Gap between bands 1 and 2 in the continuum model of graphene twisted by 1.5°, with a sublattice mass

Write wave vectors in the basis of two unit moiré reciprocal vectors, the second 60° anticlockwise of the first, so that G has integer entries and K = (1/3, 1/3). In one valley and in meV, layer 1 has 450 σ·p + 15 σz with p = k + G + K, and layer 2 has 450 σ·p with p = k + G − K. Tunnelling from 2 to 1 is T = Σ (120 σ·n) exp(iq·r), over q = (−1/3, −1/3), (2/3, −1/3), (−1/3, 2/3), where n is q's direction turned anticlockwise by 90°. Number the bands in order as …, −1, 1, …, continuing from the bare cones. Bound Δ = min E₂(k) − max E₁(k).

Bounds, including those on ‖W‖ and |k| below, are rounded outwards (lower ones down, upper ones up). Percentages and bounds on Δ come from the printed numbers.

T has two off-diagonal entries, each 120 times a sum of three phases. So W, which is all of H but the kinetic term, has ‖W‖ ≤ 3×120 + 15 = 375.

H has no lowest level, so a truncated matrix A gives no bound by itself. In the window |E| < 260, and for |k| ≤ 0.578, an omitted wave keeps a margin d = 450(|G ± K| − 0.578) − 375 − 260. If every d is positive, the omitted block of H − E has an inverse between ±1/d, even while W is being switched on. So by the Schur complement, with N states kept, bands 1 and 2 lie between levels N/2 + 1 and N/2 + 2 of A − R and the same levels of A + R, where R = Σ W|p⟩⟨p|W/d over the omitted states. A bound counts only if it falls inside the window. Where a coarse search puts the edges:

states | least d | E₁ at Γ, in A | certified | E₂ at Γ, in A | certified
24 | 450(√(7/3) − 0.578) − 635 ≈ −208 | 46.0 | no bound | 161.2 | no bound
48 | 450(√(13/3) − 0.578) − 635 ≈ 42 | 45.9 | [43.9, 46.9] | 161.0 | [157.5, 161.8]
108 | 450(√(25/3) − 0.578) − 635 ≈ 404 | 45.92 | [45.92, 45.93] | 161.04 | [161.03, 161.04]

In A, E₁ is too high with 24 states, and E₂ is too high with 24 states. Threefold rotations leave 1/3 of the zone, a polygon with corners Γ = (0, 0), M′ = (1/2, −1/2), M = (0, 1/2), K′ = (2/3, −1/3) and K = (1/3, 1/3).

k | bare cones | E₁ | E₂
Γ | 260, 260 | [45, 46] | [161, 162]
M′ | 130, 130 | [20, 21] | [192, 193]
K | 0, 260 | [5, 6] | [220, 221]
K′ | 0, 260 | [9, 10] | [220, 221]

A is affine in k. On a triangle, the top Ritz value of A + R in the centre's states up to band 1 is convex, and so greatest at a corner. Six triangles give E₁ ≤ 77:

corners | top Ritz value there
Γ, M, (1/6, 1/6) | 77, 43, 33
Γ, (1/3, −1/6), K | 77, 50, 53
Γ, M′, (1/3, −1/6) | 77, 43, 34
(1/6, 1/6), M, K | 37, 33, 15
(1/3, −1/6), M′, K′ | 38, 34, 19
(1/3, −1/6), K′, K | 41, 34, 58

For E₂, add to A − R a large multiple of the projector on the centre's states up to band 1. By its rank, the least eigenvalue is still at most the level that bounds E₂. That is concave, and so least at a corner. Six triangles give E₂ ≥ 126:

corners | least eigenvalue there
Γ, M, (1/6, 1/6) | 126, 168, 176
Γ, (1/3, −1/6), K | 126, 158, 178
Γ, M′, (1/3, −1/6) | 126, 168, 176
(1/6, 1/6), M, K | 172, 178, 214
(1/3, −1/6), M′, K′ | 172, 178, 213
(1/3, −1/6), K′, K | 166, 198, 167

Conversely, E₁ ≥ 45.92478 at Γ and E₂ ≤ 161.03588 at about (0.001, −0.001), found by the bisection below, so Δ ≤ 115.11110. The slack is the distance to that, as a share of its size. Now bisect the worst cell repeatedly, each half keeping its parent's bound if that is better.

triangles | max E₁ ≤ | min E₂ ≥ | Δ ≥ | slack | time
6 + 6 | 77 | 126 | 49 | 57% | 0.2 s
24 + 24 | 49.0 | 159.4 | 110.4 | 4.1% | 0.98 s
100 + 100 | 45.92486 | 161.03530 | 115.11044 | 0.00057% | 4.5 s

So 115.11044 ≤ Δ ≤ 115.11110 meV. Discarding the cells whose bounds rule them out puts the maximum within 0.002 of Γ and the minimum within 0.018 of (0.001, −0.001), up to symmetry.